Moment hierarchy for a compass-type model on the J₁–J₂ face-centred cubic lattice, K = (−1, −0.4, −0.2)

Spins 1/2 with Pauli matrices σ = (X, Y, Z) sit on the infinite J₁–J₂ face-centred cubic lattice. Its 3D cell has one site (A), and A(1,0,0) is A shifted by (1,0,0) cells. Each cell's nine bonds form three symmetry classes:
class 1, K₁ = −1: x-bonds A–A(1,0,0), A–A(0,0,1), A–A(1,0,1) (first neighbours, making sheets)
class 2, K₂ = −0.4: y-bonds A–A(0,1,0), A–A(1,−1,0), A–A(0,1,1) (first neighbours, making a connected net)
class 3, K₃ = −0.2: z-bonds A–A(1,1,1), A–A(1,−1,1), A–A(1,−1,−1) (second neighbours, making separate nets)
H = Σ K σᵞᵢσᵞⱼ counts each bond once. Here γ is the bond's own axis. Bound the ground-state energy per site, e.

Bounds and proved ranges are rounded outwards (lower ends down, upper ends up). Gaps and percentages come from the printed numbers.

Let k₁, k₂, k₃ be the means of ⟨σᵞσᵞ⟩ over each class. Then e = −3k₁ − 1.2 k₂ − 0.6 k₃. Squares give a first bound. Products are symmetrized, so that anticommuting strings cancel, and a string outside H is bounded by ±1.
Call A site 0 and A(1,0,0), A(−1,0,0), A(0,0,1), A(0,0,−1), A(1,0,1), A(−1,0,−1), A(0,1,0), A(0,−1,0), A(1,−1,0), A(−1,1,0), A(0,1,1), A(0,−1,−1), A(1,1,1), A(1,−1,1), A(1,−1,−1), A(−1,1,1), A(−1,1,−1), A(−1,−1,−1) sites 1 to 18, with T₁ = X₀X₁+X₀X₂+X₀X₃+X₀X₄+X₀X₅+X₀X₆, T₂ = Y₀Y₇+Y₀Y₈+Y₀Y₉+Y₀Y₁₀+Y₀Y₁₁+Y₀Y₁₂ and T₃ = Z₀Z₁₃+Z₀Z₁₄+Z₀Z₁₅+Z₀Z₁₆+Z₀Z₁₇+Z₀Z₁₈. For V = −6.34 + T₁ + 0.34 T₂ + 0.17 T₃,
  0 ≤ V² = 40.1956 − 12.68 T₁ − 4.3112 T₂ − 2.1556 T₃ + T₁² + 0.68 T₁T₂ + 0.34 T₁T₃ + 0.1156 T₂² + 0.1156 T₂T₃ + 0.0289 T₃².
On average T₁ = 6k₁, T₂ = 6k₂, T₃ = 6k₃, T₁² ≤ 24 + 12k₁, T₁T₂ = 0, T₁T₃ = 0, T₂² ≤ 36, T₂T₃ = 0 and T₃² ≤ 36, so −64.08 k₁ − 25.8672 k₂ − 12.9336 k₃ ≥ −69.3976.
Multiplying by 0.04639 gives e ≥ −3.21936 + R, with the remainder R = −0.02733 k₁ − 0.00003 k₂ − 0.00002 k₃ (rounded away from zero). Since k₁ ≤ 1, k₂ ≤ 1 and k₃ ≤ 1, R ≥ −0.02738. So e ≥ −3.2468.

Any state bounds e from above. These repeat a unit along the given cell vectors, perhaps with commuting or disjoint gates on top, so that interval arithmetic can evaluate them on the infinite lattice.
optimized unit | repeated by | e ≤
one unentangled spin | (1,0,0) (0,1,0) (0,0,1) | −3 + 10⁻⁶
one spin with 9 commuting gates exp(−iθSᶻSᶻ), one a bond, in local axes | (1,0,0) (0,1,0) (0,0,1) | −3.0250
one 16-site cluster | (2,1,1) (2,−2,0) (1,0,3) | −3 + 10⁻⁶
one 16-site cluster joined by four 4-site gates | (3,−1,0) (1,−2,1) (0,2,2) | −3.0048

The matrix ⟨P†Q⟩ over any list of operators is positive semidefinite in every state. A ground state averaged over symmetries keeps its energy, so entries can be equated under translations and 12 point operations, and many vanish or coincide by spin symmetries and time reversal. Optimizing over the remaining entries, or moments, is a semidefinite program, whose dual certificate is verified in interval arithmetic. The list is centred on A, with 1 included, and reach is the sum of an operator's sites' distances from the centre, in bonds. For example, with A, A(1,0,0), A(0,1,0), A(1,1,1) as sites 0 to 3, the matrix's real part includes
P \ Q | X₀ | X₁ | iY₀Z₃ | iZ₀Y₂
X₀ | 1 | k₁ | −k₃ | k₂
X₁ | k₁ | 1 | 0 | 0
iY₀Z₃ | −k₃ | 0 | 1 | 0
iZ₀Y₂ | k₂ | 0 | 0 | 1

rung | operators added (how many) | moments | e ≥ | relative gap to −3.0250 | uncertified k₁, k₂, k₃ | seconds
1 | X, Y, Z to reach 1 (57); H's own bond strings to reach 1 (18) | 33 | −3.2222 | 6.5% | 0.93, 0.29, 0.15 | <0.1
2 | X, Y, Z to reach 3 (693); H's own bond strings to reach 2 (78) | 562 | −3.2122 | 6.2% | 0.93, 0.28, 0.14 | 5
3 | other Pauli strings on bonds to reach 1 (144) | 713 | −3.0290 | 0.13% | 0.99, 0.04, 0.02 | 5
4 | other Pauli strings on bonds to reach 2 (624) | 2427 | −3.0286 | 0.12% | 0.99, 0.04, 0.02 | 22

Starting from rung 3's −3.0290, each group of operators is either dropped or extended by one shell, and the extensions' gains were used to choose rung 4:
operators | e ≥ if dropped | next reach (how many) | moments | e ≥ if extended
X, Y, Z | −3.0741 | not run | – | –
H's own bond strings | −3.0290 | 3 (264) | 1613 | −3.0290
other Pauli strings on bonds | −3.2122 | 2 (624) | 2427 | −3.0286
Dropping other Pauli strings on bonds costs most, 0.1832 or 4580% of that rung's gap. Of the extensions that were run, that of other Pauli strings on bonds gains most, 0.0004 or 10% of that rung's gap.

Rung 4 raises the −3.2468 worked out above to −3.0286, with a separate certificate that isn't printed. So −3.0286 ≤ e ≤ −3.0250, which is 0.0250 to 0.0286 below the unentangled state's −3. Minimizing and maximizing a mean under rung 3 and e ≤ −3.0250 bounds it too.
symmetry-averaged mean | rung 4, uncertified | best trial state | proved range
k₁ | 0.990 | 0.992 | 0.980 to 0.996
k₂ | 0.039 | 0.033 | 0.023 to 0.058
k₃ | 0.019 | 0.017 | 0.003 to 0.037

At other values of K₂, rung 3 and a state with commuting gates, its repeating unit and angles chosen afresh for each row, give these bounds, beside the rung's uncertified means:
K₂ | e ≥ | e ≤ | relative gap | k₁ | k₂ | k₃
−1 | −3.2454 | −3.1519 | 3.0% | 0.45 | 0.63 | 0.02
−0.8 | −3.1110 | −3.0856 | 0.82% | 0.95 | 0.11 | 0.02
−0.6 | −3.0605 | −3.0501 | 0.34% | 0.98 | 0.07 | 0.02
−0.2 | −3.0114 | −3.0099 | 0.050% | 1.00 | 0.02 | 0.02
0 | −3.0057 | −3.0049 | 0.027% | 1.00 | 0.00 | 0.02
0.4 | −3.0290 | −3.0250 | 0.13% | 0.99 | −0.04 | 0.02